The saturation field of the Hubbard model on a chain with four-rings and four sites per cell

Spin-½ electrons move on an infinite one-dimensional lattice with sites A, B, C and D in each cell. Each cell's bonds, with the far end's cell offset in brackets, are of five types:
  α: A–C
  β: A–D
  γ: B–C
  δ: A–A(1)
  ζ: D–D(1)
Coordination numbers are 4 for A, 1 for B, 2 for C, and 3 for D.

  H = −Σ_bonds t T_ij + Σ_sites (U/2) q_i²,

with T_ij = Σ_σ (c†_iσ c_jσ + h.c.) and q_i = n_i − 1. Here t = 1 and U = 10. There is n = 1 electron per site. A field adds −ω times the total Sᶻ. What is the least ω = ω_c at which the state with all spins up is a ground state?

Bounds are rounded outwards (lower ones down, upper ones up), and Lanczos's values of Δ up; a tiny safety margin can shift even round values. Percentages come from the printed bounds.

A lower bound on ω_c. The polarized state cannot hop, and is an eigenstate of H with energy 0 per site. If one flipped spin changes H by Δ, a dilute gas of them wins for ω < −Δ. Apply 3 S⁻_A − S⁻_C − 2 S⁻_D, summed over the cells R with phase exp(ikR) at k = π. Lanczos's recursion from this state has the diagonal elements 0, 10, 45990/4633, ≈9.3905, ≈6.6971 and squared couplings 94/7, 4633/329, ≈11.431, ≈13.945. Numbers marked ≈ are rounded from exact fractions, which the later steps use. Two vectors give Δ = 5 − √(25 + 94/7) ≤ −1.1990, and further ones −1.3320, −1.3471 and −1.3504.
A larger basis has every configuration, up to translation, that H reaches in a few steps from a flip within one site. With 148 of them, the lowest Δ is about −0.665 at k = 0, −0.695 at π/6, −0.801 at π/3, −0.977 at π/2, −1.165 at 2π/3, −1.305 at 5π/6 and −1.356 at π. At k = π the proved bounds are:
steps | configurations | ω_c is at least
1 | 14 | 1.2095
2 | 30 | 1.3428
3 | 54 | 1.3552
4 | 84 | 1.3562
6 | 148 | 1.3563
Going on to 340 configurations adds nothing at this precision.
The flip can also fall apart. A hole at k = π changes H by at most 1.8111, and a distant down electron at k = 0 by at most 1.8111, which together prove nothing.

An upper bound. Spread the terms of one cell of H − ωSᶻ over equivalent places in a cluster operator h, or in several (I, II, …). The whole is then a positive sum of symmetric copies of these, so if all spins up is lowest in each, it is an exact ground state. The table has the least ω for which this was proved, with each type of term's total shared equally and with the shares optimized. In equal sharing, each of several clusters counts once for every symmetric copy that it has per cell. Sites are named by position, so B1 is site B of cell 1.
row | sites | bonds | equal weights | optimized | excess over 1.3563 | seconds
(a) | A0 B0 C0; A0 D0 A1; A0 D0 D1 | 1α 1γ; 1β 1δ; 1β 1ζ | 3.896 | 2.261 | 67% | 0.3
(b) | A0 B0 C0; A0 D0 D1; A0 C0 A1 | 1α 1γ; 1β 1ζ; 1α 1δ | 3.901 | 2.452 | 81% | 0.2
(c) | A0 D0 A1 D1; A0 B0 C0 D0 | 2β 1δ 1ζ; 1α 1β 1γ | 3.319 | 2.129 | 57% | 0.2
(d) | A0 C0 D0 A1 D1; A0 B0 C0 D0 A1 | 1α 2β 1δ 1ζ; 1α 1β 1γ 1δ | 3.162 | 2.015 | 49% | 0.8
(e) | A0 B0 C0 D0 A1; A0 D0 A1 D1 D2 | 1α 1β 1γ 1δ; 2β 1δ 2ζ | 2.595 | 2.004 | 48% | 0.5
(f) | A0 B0 C0 D0 A1 D1 | 1α 2β 1γ 1δ 1ζ | 2.073 | 2.013 | 48% | 0.5
(g) | A0 B0 C0 D0 A1 C1 D1 | 2α 2β 1γ 1δ 1ζ | 2.000 | 1.999 | 47% | 2
(h) | A0 D0 A1 B1 C1 D1 A2 | 1α 2β 1γ 2δ 1ζ | 2.375 | 1.753 | 29% | 2

Row (a), with sites numbered from 1 as listed, has bonds α 13, γ 23 in I, β 12, δ 13 in II and β 12, ζ 23 in III. At ω = 2.27, take
  h on I = −T_13 − T_23 − 0.027 q_1² + 5 q_2² + 5 q_3² − 0.39 Sᶻ_1 − 2.27 Sᶻ_2 − 2.27 Sᶻ_3.
  h on II = −0.451 T_12 − T_13 + 3.747 q_1² + 1.33 q_3² − 0.117 q_2² − 0.91 Sᶻ_1 − 0.715 Sᶻ_3 − 0.35 Sᶻ_2.
  h on III = −0.549 T_12 − T_23 − 0.05 q_1² + 4.076 q_2² + 1.041 q_3² − 0.255 Sᶻ_1 − 1.184 Sᶻ_2 − 0.736 Sᶻ_3.
All spins up has −2.465, −0.9875 and −1.0875. With Sᶻ lower by ½, 1, 3/2, … the lowest levels exceed that by about 0.0005, 0.002, 1.84, 2.02, 4.46, 4.93 on I; 0.002, 0.002, 0.10, 0.37, 1.61, 1.98 on II; 0.001, 0.003, 0.19, 0.33, 1.89, 2.18 on III. So ω_c ≤ 2.27. The table's 2.261 has a separate certificate, not shown, with less rounded coefficients.

Row (c) has bonds β 12 34, δ 13, ζ 24 in I and α 13, β 14, γ 23 in II. At ω = 2.13, take
  h on I = −(T_12 + T_34)/2 − T_13 − T_24 + 5.03(q_1² + q_3²)/2 + 5(q_2² + q_4²)/2 − 1.73(Sᶻ_1 + Sᶻ_3)/2 − 2.129(Sᶻ_2 + Sᶻ_4)/2.
  h on II = −T_13 − T_23 − 0.03 q_1² + 5 q_2² + 5 q_3² − 0.4 Sᶻ_1 − 2.13 Sᶻ_2 − 2.13 Sᶻ_3 − 0.001 Sᶻ_4.
All spins up has −1.9295 and −2.3305. The levels exceed that by about 1.49, 0.0005, 1.82, 0.47, 2.78, 1.93, 4.38, 3.86 on I; 0.0005, 0.001, 0.002, 0.002, 1.71, 1.88, 4.19, 4.66 on II. So ω_c ≤ 2.13. The table's 2.129 has a separate certificate.

Row (f) has bonds α 13, β 14 56, γ 23, δ 15, ζ 46. At ω = 2.02, take
  h = −T_13 − 1.073 T_14 + 0.073 T_56 − T_23 − T_15 − T_46 + 4.976 q_1² + 0.024 q_5² + 5 q_2² + 5 q_3² + 5.153 q_4² − 0.153 q_6² − 1.311 Sᶻ_1 − 0.709 Sᶻ_5 − 2.02 Sᶻ_2 − 2.02 Sᶻ_3 − 1.339 Sᶻ_4 − 0.681 Sᶻ_6.
All spins up has −4.04. The levels exceed that by about 0.002, 0.004, 0.005, 0.11, 1.00, 1.58, 2.62, 3.31, 4.77, 5.48, 7.38, 8.08. So ω_c ≤ 2.02. The table's 2.013 has a separate certificate.

Row (h) is best, and equal weights reach only 2. Result: 1.3563 ≤ ω_c ≤ 1.753. So no larger complex can lie more than 0.3967 per flip below the best of the trial states. The upper bound comes from row (h), by a separate certificate that is not shown.